Order of two Bloch levels at M in a simple cubic lattice with space group P23

A particle in the infinite continuum has H = −∇² + V, with

V = −0.1 C₁ − 0.3 C₂ + 0.05 C₃
C₁ = cos x + cos y + cos z
C₂ = sin x sin y sin z
C₃ = cos(2x + y) + cos(2x − y) + cyclic

Lengths are in units of a/2π and energies of (2πħ/a)²/2m, for a cube of side a. Reciprocal vectors G = (h, j, l) have integer entries, and |G|² = h² + j² + l².

At Bloch vector k = (1/2, 1/2, 0), sector A is even under (x, y, z) → (−x, −y, z) and (−x, y, −z). Sector B is odd under (−x, −y, z) and (−x, y, −z). Bound their lowest levels, E_A and E_B, and Δ = E_B − E_A. “+ cyclic” adds the two images, under x → y → z → x, of all the terms before it in its sum.

Bounds are rounded outwards (lower ones down, upper ones up), and each term in a sum's upper bound is rounded up. Percentages and bounds on Δ come from the printed numbers.

Term by term V ≥ −(0.1×3 + 0.3×1 + 0.05×6) = −0.9, and subdividing the cell proves V ≥ v = −0.433.

Sector A has symmetrized waves of kinetic energy 0.5, 1.5, 1.5, …, of which 15 are needed.

function | kinetic energy t | mean square
f₁ = cos(x/2) cos(y/2) | 0.5 | 1/4
f₂ = cos(x/2) cos(y/2) cos z | 1.5 | 1/8
f₃ = sin(x/2) sin(y/2) sin z | 1.5 | 1/8
f₄ = cos(3x/2) cos(y/2) | 2.5 | 1/4
f₅ = cos(x/2) cos(3y/2) | 2.5 | 1/4
f₆ = sin(3x/2) sin(y/2) sin z | 3.5 | 1/8
f₇ = cos(x/2) cos(3y/2) cos z | 3.5 | 1/8
f₈ = sin(x/2) sin(3y/2) sin z | 3.5 | 1/8
f₉ = cos(3x/2) cos(3y/2) | 4.5 | 1/4
f₁₀ = cos(x/2) cos(y/2) cos 2z | 4.5 | 1/8
f₁₁ = sin(3x/2) sin(3y/2) sin z | 5.5 | 1/8
f₁₂ = cos(5x/2) cos(y/2) | 6.5 | 1/4
f₁₃ = cos(3x/2) cos(y/2) cos 2z | 6.5 | 1/8
f₁₄ = cos(x/2) cos(5y/2) cos z | 7.5 | 1/8
f₁₅ = cos(5x/2) cos(3y/2) | 8.5 | 1/4

C₁f₁ = f₁ + f₂ + (1/2) f₄ + (1/2) f₅
C₂f₁ = (1/4) f₃ + (1/4) f₆ + (1/4) f₈ + (1/4) f₁₁
C₃f₁ = (1/2) f₄ + f₇ + (1/2) f₉ + f₁₀ + (1/2) f₁₂ + f₁₃ + f₁₄ + (1/2) f₁₅
Vf₁ = −0.1 f₁ − 0.1 f₂ − 0.075 f₃ − 0.025 f₄ − 0.05 f₅ − 0.075 f₆ + 0.05 f₇ − 0.075 f₈ + 0.025 f₉ + 0.05 f₁₀ − 0.075 f₁₁ + 0.025 f₁₂ + 0.05 f₁₃ + 0.05 f₁₄ + 0.025 f₁₅

So f₁ has energy θ = 0.5 − 0.1 = 0.4, and squared couplings (after normalization) w₂ = 0.1²/2 = 0.005, w₃ = 0.075²/2 = 0.0028125, w₄ = 0.025² = 0.000625, w₅ = 0.05² = 0.0025, w₆ = 0.075²/2 = 0.0028125, w₇ = 0.05²/2 = 0.00125, w₈ = 0.075²/2 = 0.0028125, w₉ = 0.025² = 0.000625, w₁₀ = 0.05²/2 = 0.00125, w₁₁ = 0.075²/2 = 0.0028125, w₁₂ = 0.025² = 0.000625, w₁₃ = 0.05²/2 = 0.00125, w₁₄ = 0.05²/2 = 0.00125 and w₁₅ = 0.025² = 0.000625. Orthogonal to f₁, H ≥ t + v ≥ 1.5 − 0.433 = 1.067. By the Schur complement, any E below 1.067 with Σ w/(t + v − E) ≤ θ − E is a lower bound. At E = 0.382 the sum is 0.0078125/0.685 + 0.003125/1.685 + 0.006875/2.685 + 0.001875/3.685 + 0.0028125/4.685 + 0.001875/5.685 + 0.00125/6.685 + 0.000625/7.685 ≤ 0.0115 + 0.0019 + 0.0026 + 0.0006 + 0.0007 + 0.0004 + 0.0002 + 0.0001 = 0.0180, and θ − E = 0.018, so E_A ≥ 0.382. Temple's inequality, with variance Σw = 0.02625 and the second level at least 1.067, gives 0.4 − 0.02625/0.667 ≥ 0.360. V averages −0.075 in f₂, so f₁ + u f₂ has energy (0.4 − 0.1 u + 0.7125 u²)/(1 + 0.5 u²), and u = 0.097 gives E_A ≤ 0.396.

Sector B starts at t = 0.5, 1.5, 1.5, …, of which 15 are needed.

function | t | mean square
g₁ = sin(x/2) cos(y/2) | 0.5 | 1/4
g₂ = cos(x/2) sin(y/2) sin z | 1.5 | 1/8
g₃ = sin(x/2) cos(y/2) cos z | 1.5 | 1/8
g₄ = sin(3x/2) cos(y/2) | 2.5 | 1/4
g₅ = sin(x/2) cos(3y/2) | 2.5 | 1/4
g₆ = cos(3x/2) sin(y/2) sin z | 3.5 | 1/8
g₇ = cos(x/2) sin(3y/2) sin z | 3.5 | 1/8
g₈ = sin(x/2) cos(3y/2) cos z | 3.5 | 1/8
g₉ = sin(3x/2) cos(3y/2) | 4.5 | 1/4
g₁₀ = sin(x/2) cos(y/2) cos 2z | 4.5 | 1/8
g₁₁ = cos(3x/2) sin(3y/2) sin z | 5.5 | 1/8
g₁₂ = sin(5x/2) cos(y/2) | 6.5 | 1/4
g₁₃ = sin(3x/2) cos(y/2) cos 2z | 6.5 | 1/8
g₁₄ = sin(x/2) cos(5y/2) cos z | 7.5 | 1/8
g₁₅ = sin(5x/2) cos(3y/2) | 8.5 | 1/4

C₁g₁ = g₃ + (1/2) g₄ + (1/2) g₅
C₂g₁ = (1/4) g₂ − (1/4) g₆ + (1/4) g₇ − (1/4) g₁₁
C₃g₁ = −(1/2) g₄ + g₈ − (1/2) g₉ − g₁₀ + (1/2) g₁₂ + g₁₃ + g₁₄ + (1/2) g₁₅
Vg₁ = −0.075 g₂ − 0.1 g₃ − 0.075 g₄ − 0.05 g₅ + 0.075 g₆ − 0.075 g₇ + 0.05 g₈ − 0.025 g₉ − 0.05 g₁₀ + 0.075 g₁₁ + 0.025 g₁₂ + 0.05 g₁₃ + 0.05 g₁₄ + 0.025 g₁₅

Here θ = 0.5, and w₂ = 0.075²/2 = 0.0028125, w₃ = 0.1²/2 = 0.005, w₄ = 0.075² = 0.005625, w₅ = 0.05² = 0.0025, w₆ = 0.075²/2 = 0.0028125, w₇ = 0.075²/2 = 0.0028125, w₈ = 0.05²/2 = 0.00125, w₉ = 0.025² = 0.000625, w₁₀ = 0.05²/2 = 0.00125, w₁₁ = 0.075²/2 = 0.0028125, w₁₂ = 0.025² = 0.000625, w₁₃ = 0.05²/2 = 0.00125, w₁₄ = 0.05²/2 = 0.00125 and w₁₅ = 0.025² = 0.000625. E must stay below 1.5 − 0.433 = 1.067. At E = 0.476 the sum is 0.0078125/0.591 + 0.008125/1.591 + 0.006875/2.591 + 0.001875/3.591 + 0.0028125/4.591 + 0.001875/5.591 + 0.00125/6.591 + 0.000625/7.591 ≤ 0.0133 + 0.0052 + 0.0027 + 0.0006 + 0.0007 + 0.0004 + 0.0002 + 0.0001 = 0.0232, and θ − E = 0.024, so E_B ≥ 0.476. Temple's inequality, with variance Σw = 0.03125, gives 0.5 − 0.03125/0.567 ≥ 0.444. V averages −0.025 in g₃, so g₁ + u g₃ has energy (0.5 − 0.1 u + 0.7375 u²)/(1 + 0.5 u²), and u = 0.1 gives E_B ≤ 0.495.

So far 0.08 ≤ Δ ≤ 0.113, which already puts A lower. Now let P project on a sector's n functions of least kinetic energy, listed above or not. Ritz's upper bound ignores the rest. Schur's lower bound keeps the couplings to them, but lowers V to −0.433 among them. Aronszajn's lowers W = V + 0.433 ≥ 0 to WP(PWP)⁻¹PW, and also bounds the second level, which Temple's inequality needs.

sector | n | Ritz (upper) | Schur | Aronszajn | Temple | (upper − best lower)/splitting | time
A | 1 | 0.400 | 0.382 | 0.383 | 0.360 | 18% | 4 ms
A | 3 | 0.3929 | 0.3870 | 0.3871 | 0.3755 | 6.0% | 5 ms
A | 9 | 0.3895 | 0.3877 | 0.3877 | 0.3812 | 1.9% | 5 ms
A | 20 | 0.38814 | 0.38786 | 0.38786 | 0.38628 | 0.29% | 8 ms
A | 49 | 0.38787917 | 0.38787878 | 0.38787878 | 0.38787398 | 0.00040% | 13 ms
B | 1 | 0.500 | 0.477 | 0.478 | 0.444 | 23% | 4 ms
B | 3 | 0.4921 | 0.4827 | 0.4829 | 0.4681 | 9.6% | 4 ms
B | 9 | 0.4859 | 0.4840 | 0.4840 | 0.4769 | 2.0% | 4 ms
B | 20 | 0.48448 | 0.48419 | 0.48419 | 0.48248 | 0.30% | 6 ms
B | 49 | 0.48420915 | 0.48420863 | 0.48420863 | 0.48420189 | 0.00054% | 11 ms

Hence 0.09632946 ≤ Δ ≤ 0.09633037, and A is lower. Among all the levels at this k (uncertified), E_A is band 1.

First-order perturbation theory gives Δ = 0.1. Second order gives 0.4 − 0.0078125/1 − 0.003125/2 − 0.006875/3 − 0.001875/4 − 0.0028125/5 − 0.001875/6 − 0.00125/7 − 0.000625/8 ≈ 0.386733 for A, which is provably too low, by about 1.2% of |Δ|. For B it gives 0.5 − 0.0078125/1 − 0.008125/2 − 0.006875/3 − 0.001875/4 − 0.0028125/5 − 0.001875/6 − 0.00125/7 − 0.000625/8 ≈ 0.484233, which is provably too high, by about 0.025% of |Δ|.

Against E_A ≈ 0.387879, at n = 9 the Ritz value, 0.389484, is 0.001605 too high and the Schur bound, 0.387762, is 0.000117 too low. The omitted part of the state has mean kinetic energy 5.6 and mean potential −0.09 (uncertified), where the bound assumes −0.433. Giving every omitted function the least of their kinetic energies, 4.5, makes the Schur bound 0.387164, which multiplies its error by 6.1. Using the floor −0.9 instead makes the Schur bound 0.387573, which multiplies its error by 2.6.